Bounds on the addition energy of a seven-site cluster with 14 bonds in the extended Hubbard model

The seven sites have one orbital each, and the 14 bonds are 1–2–…–7, 1–3, 1–6, 1–7, 2–7, 3–7, 4–6, 4–7 and 5–7. The Hamiltonian is H = −t Σ hᵢⱼ + U Σ nᵢ↑nᵢ↓ + V Σ (nᵢ − 1)(nⱼ − 1), where hᵢⱼ = Σσ (c†ᵢσ cⱼσ + h.c.) hops along a bond. Here t = 1, U = 3 and V = 1 on the bonds, so energies are in units of t.

E(N) is the lowest energy of this finite lattice model with N electrons and any spin. We bound Δ = E(10) + E(8) − 2E(9).

Bounds are rounded outwards (lower ones down, upper ones up). Differences and percentages come from the printed numbers.

The one-electron levels are −4.1563, −1.4142, 0, 0.6309, 1.4142, 1.5254 and 2, so nine free electrons leave an open shell, with one in the orbital at 1.4142. Site by site, the frontier orbital is (0.35, −0.50, 0.35, −0.35, 0.50, −0.35, 0) at 1.4142. The interaction alone is least for occupations such as 2111111, 2112111 and 2212210, with 8, 9 and 10 electrons.

energy | N = 8 | N = 9 | N = 10 | second difference
free electrons | −9.8792 | −8.4650 | −7.0508 | 0.0000
least interaction energy | 3 | 6 | 10 | 1
best determinant found (upper bounds) | −4.255 | −0.330 | 4.383 | 0.788
Lanczos vector (upper bounds) | −4.837 | −0.765 | 4.040 | 0.733

The Lanczos vectors have spins 0, 1/2 and 0. To prove Δ > 0, lower bounds on E(8) and E(10) must add up to more than 2×(−0.765) = −1.530. For each N we minimize ⟨H⟩ over moments for which ⟨A†B⟩ is a positive semidefinite matrix and ⟨A†(Σnᵢ − N)⟩ = 0, averaging over the four permutations of the sites that preserve H, and verify the dual solution in interval arithmetic. For N = 9 every multiplet has a member with total Sᶻ = ½, so that is fixed too. Rung 0 draws A and B from 1, cᵢσ, nᵢ, nᵢ↑nᵢ↓, cᵢ↑cᵢ↓ and the spins Sᵢ, and each later rung adds a family, all together with adjoints, spin-rotated images and i ↔ j.

rung | added | most moments | seconds | E(8) ≥ | E(9) ≥ | E(10) ≥ | Δ ≥ | Δ ≤
0 | – | 101 | 0.1 | −7.266 | −2.657 | 2.601 | −3.135 | 4.517
1 | nᵢ↓cᵢ↑ on the 7 sites | 141 | 0.1 | −6.085 | −2.025 | 2.901 | −1.654 | 3.253
2 | c†c and cc on all 21 pairs (the D, Q and G conditions) | 601 | 2.0 | −4.956 | −0.869 | 4.005 | 0.579 | 0.941
3 | Sᶻᵢcⱼ↑ + S⁻ᵢcⱼ↓ on the 14 bonds | 832 | 2.9 | −4.932 | −0.866 | 4.005 | 0.603 | 0.935
4 | nᵢcⱼ↑ on the 14 bonds | 1223 | 4.7 | −4.915 | −0.857 | 4.012 | 0.627 | 0.917
5 | c†ⱼ↓cᵢ↑cᵢ↓ on the 14 bonds | 1777 | 8.8 | −4.889 | −0.842 | 4.020 | 0.661 | 0.887
6 | Sᶻᵢcₖ↑ + S⁻ᵢcₖ↓ on the 7 pairs i, k two bonds apart | 2134 | 12 | −4.879 | −0.829 | 4.026 | 0.677 | 0.861

Rung 2 is the first to prove Δ > 0. By the last, nine electrons are favoured over both 8 and 10 for every chemical potential between −0.765 + 4.879 = 4.114 and 4.026 + 0.765 = 4.791. The last brackets on the three energies are 0.042, 0.064 and 0.014 wide, which makes that on Δ 0.184 wide, or 25% of the trial states' |Δ|.

Rung 6 gives these bounds when it is told less about the sector.

rung 6 with | E(8) ≥ | E(9) ≥ | E(10) ≥ | Δ ≥ | Δ ≤
no condition on Sᶻ | −4.879 | −0.853 | 4.026 | 0.677 | 0.909
only ⟨Σnᵢ⟩ = N | −4.883 | −0.871 | 4.018 | 0.665 | 0.945

These are some of the last rung's uncertified moments, with the symmetry-averaged trial states' in brackets.

moment | N = 8 | N = 9 | N = 10
⟨n₁⟩ | 1.197 (1.198) | 1.321 (1.345) | 1.461 (1.463)
⟨n₂⟩ | 1.231 (1.235) | 1.440 (1.454) | 1.781 (1.789)
⟨n₇⟩ | 0.749 (0.739) | 0.837 (0.712) | 0.595 (0.569)
Σ⟨nᵢ↑nᵢ↓⟩ | 1.843 (1.879) | 2.537 (2.662) | 3.588 (3.614)

Around other electron numbers, rung 6 gives:

N | E(N) ≥ | E(N) ≤ | Δ ≥ | trial Δ | Δ ≤
5 | −9.093 | −9.074 | – | – | –
6 | −8.789 | −8.741 | 1.128 | 1.210 | 1.306
7 | −7.261 | −7.198 | 0.728 | 0.818 | 0.944
8 | −4.879 | −4.837 | 1.584 | 1.711 | 1.795
9 | −0.829 | −0.765 | 0.677 | 0.733 | 0.861
10 | 4.026 | 4.040 | 0.990 | 1.056 | 1.084
11 | 9.899 | 9.901 | 1.193 | 1.208 | 1.212
12 | 16.969 | 16.970 | – | – | –